NH₃⁹⁺ as a long rectangle: a lower bound from the local energy of a combination of Slater functions

An electron moves around these fixed nuclei, with positions (x, y, z) in bohr:
  1: charge 7 at (0.002, 0.001, 0)
  2: charge 1 at (0.002, −0.199, 0)
  3: charge 1 at (−0.398, 0.001, 0)
  4: charge 1 at (−0.398, −0.199, 0)
E is the ground-state energy. In atomic units, without the constant repulsion between the nuclei, H = −∇²/2 + V, where V is the sum over the nuclei of −(charge)/(distance from the nucleus). Write Δ for ∇².
A variational calculation with many Gaussians gives E ≈ −33.713 (computed). The task is to prove a lower bound without a basis set.

Terms that are alike share a coefficient, and are written as sums:
  Σ is over all the nuclei
  Σ_A is over nucleus 1
  Σ_B is over nucleus 2
  Σ_D is over nucleus 4
  Σ_K is over the pair (1, 2), 0.20 apart
  Σ_L is over the pair (3, 4), 0.20 apart
  Σ_N is over the pair (2, 4), 0.40 apart
  Σ_O is over the pair (1, 4), 0.45 apart
  Σ_P is over the pair (2, 3), 0.45 apart
Inside a sum, a is the electron's distance from the first nucleus and b from the second. So |∇a| = 1 and Δa = 2/a, and c = ∇a·∇b is the cosine of the angle between the directions to the two nuclei. Also r² = x² + y² + z².

For a positive function P, which may have cusps but no kink across a surface, the local energy of φ = P is
  W = Hφ/φ = V − ΔP/(2P).
For any state ψ, integration by parts gives ⟨ψ|H − W|ψ⟩ = ∫|∇ψ − ψ∇φ/φ|²/2 ≥ 0, so E ≥ inf W (Barta's inequality). If P is a linear combination of fixed functions, W ≥ a given bound is one linear constraint on the coefficients for each point, so the best bound comes from linear programs, and needs no integrals. Only a few constraints are active. Adding a multiple of f to P changes W at the rate ((V − W)f − Δf/2)/P. The sum of these rates, weighted by the active constraints' Lagrange multipliers, is the rate at which the best bound starts to change, so it gives the coefficient's sign. The exception is an f that outgrows P far away, as a negative coefficient would then make P negative. Limits are for ε → 0⁺. Where W diverges, the constraint is that its leading coefficient is not negative, and the rates are those of that coefficient. The rates use the printed coefficients. Multipliers and optimized values are only computed. The multipliers add up to 1, apart from those where W diverges, and negligible ones are left out. “Proved” means that P > 0 and W ≥ the bound were verified for all configurations by interval arithmetic on boxes, with 1/r as a coordinate far away, and with each pole bounded through its coefficient. Proved bounds are rounded down, and the gaps and their percentages come from the bounds and E as printed.

Far away, W tends to −k²/2 if P falls off as exp(−kr), so the bound can only approach E if k ≤ √(−2E) ≈ 8.21. Start with equal orbitals on all the nuclei, P = Σ(exp(−7.1a)). At a nucleus, W has a pole with coefficient 7.1/P minus the charge. For one nucleus of each kind:
  nucleus 1: P ≈ 1.342, coefficient −1.709
  nucleus 2: P ≈ 1.342, coefficient 4.291
  nucleus 3: P ≈ 1.342, coefficient 4.291
  nucleus 4: P ≈ 1.342, coefficient 4.291
A negative pole leaves W unbounded below, so this gives no bound.

Each new term comes from a scan of simple ones, with exponents and constants sized from the variational calculation. Every candidate in turn is added, with all the coefficients roughly optimized, and is set aside if that fails or makes them very large. One of the rest is picked by how close its bound comes to the computed E, with a penalty for a long formula. The other candidates shown are sampled afterwards, favouring those that gain, but leaving out any that beat it or nearly tie. Pairs of the candidates shown are tried too, though some may be skipped. A pair is kept only if it looks clearly better than those tried that include the term picked and have no tiny coefficient. The search also tries dropping a term that it added earlier. These tries are reported only when they are adopted.

Round 1. About 200 candidates are tried for a term βf, including these:
  f = Σ_K(exp(−7.1a)/(0.2 + b)), Δf = Σ_K((−14.2/(a(0.2 + b)) + 50.41/(0.2 + b) − 2/(b(0.2 + b)²) + 14.2c/(0.2 + b)² + 2/(0.2 + b)³) exp(−7.1a)).
  f = Σ_P(exp(−5.68a − 1.42b)), Δf = Σ_P((−11.36/a − 2.84/b + 2.0164(17 + 8c)) exp(−5.68a − 1.42b)).
  f = Σ_K(exp(−7.1a)/(0.5 + b)), Δf = Σ_K((−14.2/(a(0.5 + b)) + 50.41/(0.5 + b) − 2/(b(0.5 + b)²) + 14.2c/(0.5 + b)² + 2/(0.5 + b)³) exp(−7.1a)).
  f = Σ_O((a − b) exp(−7.1a)), Δf = Σ_O((2/a − 14.2(a − b)/a − 2/b + 14.2(c − 1) + 50.41(a − b)) exp(−7.1a)).
With all the coefficients optimized again:
  f | best β | bound
  Σ_K(exp(−7.1a)/(0.2 + b)) | 13 | −45
  Σ_P(exp(−5.68a − 1.42b)) | −1.8 | −76
  Σ_K(exp(−7.1a)/(0.5 + b)) | 16 | −41
  Σ_O((a − b) exp(−7.1a)) | −2.7 | −57
Keep Σ_K(exp(−7.1a)/(0.5 + b)), so that P = Σ(exp(−7.1a)) + β Σ_K(exp(−7.1a)/(0.5 + b)).
With β = 17, E ≥ −41 is proved, which leaves a gap of 7.3 to the computed E.
At the optimum, the active constraints are:
  (1) (−0.24, −0.03, 0), 0.16 from nucleus 3: multiplier 1
  (2) (0.002 + ε, 0.001, 0), on nucleus 1: the coefficient of 1/ε in W, multiplier 15

Round 2. About 200 candidates are tried for a term γf, including these:
  f = Σ_N((a + b) exp(−3.55a − 3.55b)), Δf = Σ_N((2/a − 7.1(a + b)/a + 2/b − 7.1(a + b)/b − 14.2(1 + c) + 25.205(1 + c)(a + b)) exp(−3.55a − 3.55b)). It outgrows P far away, so γ ≥ 0.
  f = Σ_P(exp(−5.68a − 1.42b)).
  f = x exp(−10√(0.1 + r²)), Δf = (100r²x/(0.1 + r²) + 10r²x/((0.1 + r²)√(0.1 + r²)) − 50x/√(0.1 + r²)) exp(−10√(0.1 + r²)).
  f = Σ_O(exp(−7.1a)/(0.5 + b)), Δf = Σ_O((−14.2/(a(0.5 + b)) + 50.41/(0.5 + b) − 2/(b(0.5 + b)²) + 14.2c/(0.5 + b)² + 2/(0.5 + b)³) exp(−7.1a)).
  f = Σ_K(exp(−3.55a − 3.55b)/(a + b)), Δf = Σ_K((−7.1/(a(a + b)) − 7.1/(b(a + b)) + 25.205(1 + c)/(a + b) − 2/(a(a + b)²) − 2/(b(a + b)²) + 14.2(1 + c)/(a + b)² + 4(1 + c)/(a + b)³) exp(−3.55a − 3.55b)).
With all the coefficients optimized again:
  f | rates at (1), (2) | weighted sum | best γ | bound
  Σ_N((a + b) exp(−3.55a − 3.55b)) | 0.21, −0.018 | −0.06 | no gain (meaning under about 1% of what is left to gain)
  Σ_P(exp(−5.68a − 1.42b)) | 0.54, −0.050 | −0.21 | no gain
  x exp(−10√(0.1 + r²)) | −0.037, −0.000023 | −0.037 | −75 | −39.1
  Σ_O(exp(−7.1a)/(0.5 + b)) | 0.73, 0.0039 | 0.79 | 35 | −37.4
  Σ_K(exp(−3.55a − 3.55b)/(a + b)) | −1.1, 0.15 | 1.2 | 0.074 | −40.8
Keep Σ_O(exp(−7.1a)/(0.5 + b)), so that P = Σ(exp(−7.1a)) + β Σ_K(exp(−7.1a)/(0.5 + b)) + γ Σ_O(exp(−7.1a)/(0.5 + b)).
With γ = 40 and β = 19, E ≥ −37.5 is proved, which leaves a gap of 3.8.
At the optimum, the active constraints are:
  (1) (0.04, 0.06, 0), 0.070 from nucleus 1: multiplier 0.96
  (2) (−0.34, 0.02, 0), 0.061 from nucleus 3: multiplier 0.04

Round 3. About 200 candidates are tried for a term δf, including these:
  f = Σ_O(exp(−3.55a − 7.1b)), Δf = Σ_O((−7.1/a − 14.2/b + 12.6025(5 + 4c)) exp(−3.55a − 7.1b)).
  f = Σ_D(exp(−20a)), Δf = Σ_D((400 − 40/a) exp(−20a)).
  f = Σ_D(exp(−10a)), Δf = Σ_D((100 − 20/a) exp(−10a)).
  f = Σ_B(a² exp(−7.1a)), Δf = Σ_B((6 − 42.6a + 50.41a²) exp(−7.1a)). It outgrows P far away, so δ ≥ 0.
  f = Σ_A(exp(−7.1a)), Δf = Σ_A((50.41 − 14.2/a) exp(−7.1a)).
  f = Σ_O((a² − b²) exp(−10a)), Δf = Σ_O((−60a + 20b²/a + 100a² − 100b² + 40bc) exp(−10a)).
  f = Σ_N(exp(−5a − 5b)), Δf = Σ_N((−10/a − 10/b + 50 + 50c) exp(−5a − 5b)).
With all the coefficients optimized again:
  f | rates at (1), (2) | weighted sum | best δ | bound
  Σ_O(exp(−3.55a − 7.1b)) | −0.031, 0.068 | −0.027 | −6.2 | −37.3
  Σ_D(exp(−20a)) | −0.00022, −0.17 | −0.0070 | no gain
  Σ_D(exp(−10a)) | −0.015, −0.17 | −0.021 | no gain
  Σ_B(a² exp(−7.1a)) | −0.015, 0.0031 | −0.014 | no gain
  Σ_A(exp(−7.1a)) | 0.085, −0.13 | 0.076 | 16 | −35.5
  Σ_O((a² − b²) exp(−10a)) | −0.16, 0.025 | −0.15 | −6.4 | −35.6
  Σ_N(exp(−5a − 5b)) | −0.043, −0.026 | −0.042 | −3.3 | −37.3
Keep Σ_A(exp(−7.1a)), so that P = Σ(exp(−7.1a)) + β Σ_K(exp(−7.1a)/(0.5 + b)) + γ Σ_O(exp(−7.1a)/(0.5 + b)) + δ Σ_A(exp(−7.1a)).
With δ = 16, γ = 9 and β = 3.7, E ≥ −35.52 is proved, which leaves a gap of 1.8.
At the optimum, the active constraints are:
  (1) (0.03, 0.03, 0), 0.040 from nucleus 1: multiplier 0.47
  (2) (−0.26, 0.04, 0), 0.14 from nucleus 3: multiplier 0.39
  (3) (−0.04, −0.18, 0.05), 0.068 from nucleus 2: multiplier 0.14

Round 4. So far k = 7.1. Try other values in P = Σ(exp(−ka)) + β Σ_K(exp(−ka)/(0.5 + b)) + γ Σ_O(exp(−ka)/(0.5 + b)) + δ Σ_A(exp(−ka)), optimizing the coefficients for each:
  k = 5.9: no bound
  k = 6.5: no bound
  k = 7.1: −35.48
  k = 7.7: −36.51
  k = 8.2: −38.54
So k stays at 7.1.

Round 5. About 200 candidates are tried for a term ηf, including these:
  f = Σ_K((a + b) exp(−3.55a − 3.55b)), Δf = Σ_K((2/a − 7.1(a + b)/a + 2/b − 7.1(a + b)/b − 14.2(1 + c) + 25.205(1 + c)(a + b)) exp(−3.55a − 3.55b)). It outgrows P far away, so η ≥ 0.
  f = Σ_D(exp(−10a)).
  f = exp(−7.1√(0.1 + r²)), Δf = (50.41r²/(0.1 + r²) + 7.1r²/((0.1 + r²)√(0.1 + r²)) − 21.3/√(0.1 + r²)) exp(−7.1√(0.1 + r²)).
  f = Σ_K(ab exp(−3.55a − 3.55b)), Δf = Σ_K((2a/b + 2b/a − 7.1a(2 + c) − 7.1b(2 + c) + 2c + 25.205ab(1 + c)) exp(−3.55a − 3.55b)). It outgrows P far away, so η ≥ 0.
  f = Σ_O((a² − b²) exp(−10a)).
One more from the sample is left out, because its weighted sum of rates is unreliable.
With all the coefficients optimized again:
  f | rates at (1), (2), (3) | weighted sum | best η | bound
  Σ_K((a + b) exp(−3.55a − 3.55b)) | −0.55, 0.077, −0.12 | −0.25 | no gain
  Σ_D(exp(−10a)) | −0.058, −0.20, −0.12 | −0.12 | −0.63 | −35.40
  exp(−7.1√(0.1 + r²)) | −0.50, 0.074, −0.0099 | −0.21 | −2.1 | −35.19
  Σ_K(ab exp(−3.55a − 3.55b)) | −0.090, 0.014, −0.075 | −0.047 | no gain
  Σ_O((a² − b²) exp(−10a)) | −0.58, 0.094, 0.11 | −0.22 | −2.7 | −35.08
Keep Σ_O((a² − b²) exp(−10a)), so that P = Σ(exp(−7.1a)) + β Σ_K(exp(−7.1a)/(0.5 + b)) + γ Σ_O(exp(−7.1a)/(0.5 + b)) + δ Σ_A(exp(−7.1a)) + η Σ_O((a² − b²) exp(−10a)).
With η = −3, δ = 7, γ = 10 and β = 3.2, E ≥ −35.1 is proved, which leaves a gap of 1.4.
At the optimum, the active constraints are:
  (1) (−0.23, 0.1, 0), 0.20 from nucleus 3: multiplier 0.57
  (2) (0.09, −0.12, 0.08), 0.14 from nucleus 2: multiplier 0.3
  (3) (0.04, 0.05, 0), 0.062 from nucleus 1: multiplier 0.13

Round 6. About 200 candidates are tried for a term ζf, including these:
  f = x exp(−7.1√(0.1 + r²))/(0.1 + r²), Δf = (−35.5x/((0.1 + r²)√(0.1 + r²)) − 10x/(0.1 + r²)² + 50.41r²x/(0.1 + r²)² + 35.5r²x/((0.1 + r²)²√(0.1 + r²)) + 8r²x/(0.1 + r²)³) exp(−7.1√(0.1 + r²)).
  f = Σ_K((a + b)² exp(−3.55a − 3.55b)), Δf = Σ_K((4(a + b)/a − 7.1(a + b)²/a + 4(a + b)/b − 7.1(a + b)²/b + 4(1 + c) − 28.4(1 + c)(a + b) + 25.205(1 + c)(a + b)²) exp(−3.55a − 3.55b)). It outgrows P far away, so ζ ≥ 0.
  f = Σ_L(exp(−3.55a − 3.55b)), Δf = Σ_L((−7.1/a − 7.1/b + 25.205(1 + c)) exp(−3.55a − 3.55b)).
  f = Σ_O(exp(−10a − 10b)), Δf = Σ_O((−20/a − 20/b + 200 + 200c) exp(−10a − 10b)).
  f = Σ_P((b² − a²) exp(−10b)), Δf = Σ_P((20a²/b − 60b − 100a² + 40ac + 100b²) exp(−10b)).
One more from the sample is left out, because its weighted sum of rates is unreliable.
With all the coefficients optimized again:
  f | rates at (1), (2), (3) | weighted sum | best ζ | bound
  x exp(−7.1√(0.1 + r²))/(0.1 + r²) | −0.65, 0.35, 0.032 | −0.26 | −0.64 | −35.01
  Σ_K((a + b)² exp(−3.55a − 3.55b)) | 0.081, −0.17, −0.26 | −0.039 | no gain
  Σ_L(exp(−3.55a − 3.55b)) | 0.058, −0.10, −0.22 | −0.026 | no gain
  Σ_O(exp(−10a − 10b)) | −0.014, −0.014, −0.023 | −0.015 | −19 | −34.85
  Σ_P((b² − a²) exp(−10b)) | 0.17, −0.0023, −0.0060 | 0.095 | 2.2 | −34.92
Keep Σ_O(exp(−10a − 10b)), so that P = Σ(exp(−7.1a)) + β Σ_K(exp(−7.1a)/(0.5 + b)) + γ Σ_O(exp(−7.1a)/(0.5 + b)) + δ Σ_A(exp(−7.1a)) + η Σ_O((a² − b²) exp(−10a)) + ζ Σ_O(exp(−10a − 10b)).
With ζ = −20, η = −3.4, δ = 6, γ = 11.5 and β = 4, E ≥ −34.89 is proved, which leaves a gap of 1.2.
At the optimum, the active constraints are:
  (1) (0.14, −0.12, 0.05), 0.17 from nucleus 2: multiplier 0.58
  (2) (−0.23, 0.06, 0), 0.18 from nucleus 3: multiplier 0.29
  (3) (0.04, 0.07, 0), 0.079 from nucleus 1: multiplier 0.08
  (4) (−0.23, −0.06, 0), 0.18 from nucleus 3: multiplier 0.05

Round 7. About 190 candidates are tried for a term κf, including these:
  f = Σ_P(ab exp(−10a − 10b)), Δf = Σ_P((2a/b + 2b/a − 20a(2 + c) − 20b(2 + c) + 2c + 200ab(1 + c)) exp(−10a − 10b)).
  f = Σ_K(exp(−5.68a − 1.42b)), Δf = Σ_K((−11.36/a − 2.84/b + 2.0164(17 + 8c)) exp(−5.68a − 1.42b)).
  f = Σ_L(exp(−3.55a − 3.55b)).
  f = Σ_K((b − a) exp(−7.1b)), Δf = Σ_K((−2/a + 2/b − 14.2(b − a)/b + 14.2(c − 1) + 50.41(b − a)) exp(−7.1b)).
With all the coefficients optimized again:
  f | rates at (1), (2), (3), (4) | weighted sum | best κ | bound
  Σ_P(ab exp(−10a − 10b)) | −0.00019, 0.0022, −0.00051, 0.0058 | 0.00078 | 460 | −34.62
  Σ_K(exp(−5.68a − 1.42b)) | 0.26, −0.064, −0.29, −0.064 | 0.11 | 5.0 | −34.58
  Σ_L(exp(−3.55a − 3.55b)) | −0.070, 0.095, −0.17, 0.39 | −0.0072 | no gain
  Σ_K((b − a) exp(−7.1b)) | 0.16, 0.022, −0.024, 0.063 | 0.10 | 1.3 | −34.71
Keep Σ_K(exp(−5.68a − 1.42b)), so that P = Σ(exp(−7.1a)) + β Σ_K(exp(−7.1a)/(0.5 + b)) + γ Σ_O(exp(−7.1a)/(0.5 + b)) + δ Σ_A(exp(−7.1a)) + η Σ_O((a² − b²) exp(−10a)) + ζ Σ_O(exp(−10a − 10b)) + κ Σ_K(exp(−5.68a − 1.42b)).
With κ = 5, ζ = −36, η = −10, δ = 3, γ = 19 and β = 2.3, E ≥ −34.62 is proved, which leaves a gap of 0.91.

In all, P = Σ(exp(−7.1a)) + 2.3 Σ_K(exp(−7.1a)/(0.5 + b)) + 19 Σ_O(exp(−7.1a)/(0.5 + b)) + 3 Σ_A(exp(−7.1a)) − 10 Σ_O((a² − b²) exp(−10a)) − 36 Σ_O(exp(−10a − 10b)) + 5 Σ_K(exp(−5.68a − 1.42b))
gives E ≥ −34.62. The gap is 2.7% of the binding energy, −E.